When do the charges 1 and −4 bind the state (0,1,0)?

An electron in ℝ³ has H = −½Δ − 1/r_A + 4/r_B in atomic units, with A and B fixed R apart. In ξ = (r_A+r_B)/R and η = (r_B−r_A)/R, that state has axial angular momentum m = 0, no node in ξ and one node in η. We enclose the critical distance R* beyond which its energy E is negative.

Bounds are rounded outwards (lower ones down, upper ones up). Gaps and percentages come from the printed bounds, and the last table's shares are rounded down.

Far apart it is A's n = 2 parabolic state with n₁ = 0 and n₂ = 1, and E ≈ −1/8 + 4/R + 12/R², whose first two terms cancel at R = 32. By scaling, a level once bound stays so as R grows. At zero energy, 2r_Ar_B·H splits into X = −∂(ξ²−1)∂ + 3Rξ and Y = −∂(1−η²)∂ − 5Rη. The state is bound exactly when X's lowest eigenvalue α and Y's second β have α + β < 0.
Put κ² = 6R and x = κ(ξ−1). Expand in Laguerre functions, f = e^(−x/2) Σ cₖLₖ(x). X is the diagonal κ(2k+1) + κ²/2 + ¼, plus D†D with D = x d/dx + ½. D†D is a sum of squares, Σ ¼[k·cₖ₋₁ − (k+1)cₖ₊₁]². On series Σ (2l+1)uₗPₗ(η) of Legendre polynomials, Y has the form Σ [(2l+1)(l²+l−5R)uₗ² + 5R(l+1)(uₗ−uₗ₊₁)²]. Dropping squares lowers every eigenvalue, setting coefficients to zero raises it, and the negative pivots of Gaussian elimination count a form's negative eigenvalues. Forms are shown rounded, but their pivots come from the exact ones.

Take κ = 14, so R = 98/3, and drop the squares that reach k ≥ 2 or l ≥ 11. X − 111 leaves a tail ≥ 57.2 and
1.25c₀² + 29.25c₁² + 0.25c₁²,
with the pivots 1.25 (c₀), 29.5 (c₁), so α ≥ 111. Y + 111 leaves a tail ≥ 79.6 and this matrix:
l | diagonal | to l+1 | pivot
0 | 111 | −163.3 | 111
1 | 339 | −326.7 | 98.7
2 | 585 | −490 | −497
3 | 861 | −653.3 | 1344
4 | 1179 | −816.7 | 862
5 | 1551 | −980 | 777
6 | 1989 | −1143 | 753
7 | 2505 | −1307 | 768
8 | 3111 | −1470 | 889
9 | 3819 | −1633 | 1388
10 | 2844 | – | 922
With one negative pivot, β ≥ −111, so R* ≥ 98/3.

Take κ = 14.5, so R = 841/24, and zero the coefficients with k ≥ 2 or l ≥ 11. X − 120.3 leaves the form
−0.425c₀² + 28.58c₁² + 0.25c₁² + 0.25c₀² + 0.25(2c₁)²,
with the pivots −0.175 (c₀), 29.8 (c₁), so α < 120.3. Y + 120.3 leaves this matrix:
l | diagonal | to l+1 | pivot
0 | 120.3 | −175.2 | 120
1 | 366.9 | −350.4 | 112
2 | 631.5 | −525.6 | −468
3 | 926.1 | −700.8 | 1517
4 | 1263 | −876.0 | 939
5 | 1653 | −1051 | 836
6 | 2110 | −1226 | 788
7 | 2645 | −1402 | 735
8 | 3269 | −1577 | 597
9 | 3996 | −1752 | −169
10 | 4836 | – | 23011
With 2 negative pivots, β < −120.3, so R* < 841/24.

With R tuned, longer cuts close in on R*:
Laguerre terms | Legendre terms | R* ≥ | R* < | gap/R* | time
2 | 3 | 9.99 | none | – | 10 ms
2 | 5 | 20.6 | none | – | 10 ms
2 | 7 | 27.0 | 49.7 | 66% | 10 ms
2 | 9 | 32.1 | 35.7 | 10% | 10 ms
2 | 11 | 34.18 | 34.63 | 1.3% | 10 ms
3 | 13 | 34.5717 | 34.5753 | 0.010% | 20 ms
3 | 15 | 34.57437 | 34.57456 | 0.00055% | 20 ms
4 | 15 | 34.57437 | 34.57456 | 0.00055% | 20 ms
6 | 15 | 34.574526 | 34.574552 | 7.5×10⁻⁵% | 20 ms
The estimate 32 was 7.4% too small.

Past 34.6, separation at E < 0 encloses the energy:
R | E | share of −1/8, at least | large-R series
38 | [−0.0131, −0.0118] | 9.4% | −0.0114
45 | [−0.0304, −0.0303] | 24% | −0.0302
55 | [−0.0484, −0.0483] | 38% | −0.0483
69 | [−0.0646, −0.0645] | 51% | −0.0645
100 | [−0.0838, −0.0837] | 66% | −0.0838
170 | [−0.102, −0.101] | 80% | −0.101